Bound states of a network with five attractive vertices and four leads

The wires are AB, CD, DE, FH, GI, KL of length 1; BC, EH, FG, HJ, JL of length 2; EF, IK, JM of length 3. Half-infinite leads start at D, F, J and L. A continuous ψ has the energy ∫ψ′² + Σαψ(vertex)², with α = −1 at F, H, I, J and K; α = 0 at D and M; α = 2 at A, B, C, E, G and L. Count the levels λ = −κ² below the continuum, and bound them.

Bounds on λ and κ are rounded outwards (lower ones down, upper ones up), and for the supersolution κ coth κℓ is rounded down and κ/sinh κℓ up. Percentages and factors come from the printed bounds, and are rounded up.

For given vertex values, named after the vertices, the least energy is approached with ψ linear on the wires and nearly constant on the leads:

3A² + 7B²/2 + 7C²/2 + 2D² + 23E²/6 + 5F²/6 + 7G²/2 + H² + I²/3 + J²/3 + K²/3 + 7L²/2 + M²/3 − 2AB − BC − 2CD − 2DE − 2EF/3 − EH − FG − 2FH − 2GI − HJ − 2IK/3 − JL − 2JM/3 − 2KL
= 3(A − B/3)² + (19/6)(B − 3C/19)² + (65/19)(C − 19D/65)² + (111/65)(D − 65E/111)² + (1/3)(M − J)² + (721/222)(E − 74F/721 − 111H/721)² + (3457/4326)(F − 2163G/3457 − 4548H/3457)² + (11018/3457)(G − 1137H/5509 − 3457I/11018)² − (6565/11018)(H + 2274I/6565 + 5509J/6565)² + (3587/39390)(I + 6822J/3587 − 13130K/3587)² + (647/7174)(J + 4548K/647 − 3587L/647)² − (3457/647)(K − 1627L/3457)² + (6608/3457)L².

With two negative squares, there are exactly two negative levels.

Cutting every wire at its midpoint lowers all levels, and forcing ψ = 0 at a vertex's neighbours raises the lowest. Either way, each attractive vertex is left at the centre of a star, whose κ solves one equation.

vertex | cut star | pinned star
F | κ[1 + tanh(κ/2) + tanh(κ) + tanh(3κ/2)] = 1, κ ≤ 0.449 | unbound: Σ1/ℓ = 11/6 ≥ 1
H | κ[tanh(κ/2) + 2 tanh(κ)] = 1, κ ≤ 0.67 | unbound: Σ1/ℓ = 2 ≥ 1
I, K | κ[tanh(κ/2) + tanh(3κ/2)] = 1, κ ≤ 0.816 | unbound: Σ1/ℓ = 4/3 ≥ 1
J | κ[1 + 2 tanh(κ) + tanh(3κ/2)] = 1, κ ≤ 0.424 | unbound: Σ1/ℓ = 4/3 ≥ 1

So λ₁ ≥ −0.666. No pinned star binds, though the network does.

For given vertex values, the least energy plus κ²∫ψ² is a quadratic form. Its matrix Q has the diagonal α + κ×(leads) + Σκ coth κℓ and the off-diagonals −κ/sinh κℓ. At κ = 0.42, (κ coth κℓ, κ/sinh κℓ) is (1.058, 0.972) for ℓ = 1; (0.612, 0.446) for ℓ = 2; (0.493, 0.260) for ℓ = 3. Rounded down and applied to (1, 1, 1, 3, 5, 19, 16, 22, 51, 16, 47, 13, 9), Q gives

A: 3.058×1 − 0.972×1 = 2.086
B: 3.670×1 − 0.972×1 − 0.446×1 = 2.252
C: 3.670×1 − 0.446×1 − 0.972×3 = 0.308
D: 2.536×3 − 0.972×(1 + 5) = 1.776
E: 4.163×5 − 0.972×3 − 0.260×19 − 0.446×22 = 3.147
F: 1.583×19 − 0.260×5 − 0.446×16 − 0.972×22 = 0.257
G: 3.670×16 − 0.446×19 − 0.972×51 = 0.674
H: 1.282×22 − 0.446×(5 + 16) − 0.972×19 = 0.37
I: 0.551×51 − 0.972×16 − 0.260×47 = 0.329
J: 1.137×16 − 0.446×(22 + 13) − 0.260×9 = 0.242
K: 0.551×47 − 0.260×51 − 0.972×13 = 0.001
L: 4.090×13 − 0.446×16 − 0.972×47 = 0.35
M: 0.493×9 − 0.260×16 = 0.277

Such a positive vector with no negative row (a supersolution) makes Q positive semidefinite, so λ₁ ≥ −0.1764. In general Q has one negative pivot for each level below −κ². Take the pivots from A to M.

At κ = 0.413 they are 3.06, 3.36, 3.61, 2.26, 3.74, 1.55, 3.54, 0.546, 0.266, 0.737, 0.283, 0.192, 0.096, and at 0.412 the negative one is M's −0.023, so −0.17057 ≤ λ₁ ≤ −0.16974.
At κ = 0.298 they are 3.03, 3.27, 3.52, 2.08, 3.54, 1.28, 3.41, 0.220, 0.109, −0.683, 0.239, 2.95, 0.0091, and at 0.297 the negative ones are J's −0.73 and M's −0.017, so −0.08881 ≤ λ₂ ≤ −0.08820.

Against those upper bounds, κ² of the deepest cut stars overstates the binding energies by at most a factor of 4.0 and a factor of 7.6, and the supersolution, with κ set just above the numerical ground state's, overstates the first by at most 4.0%.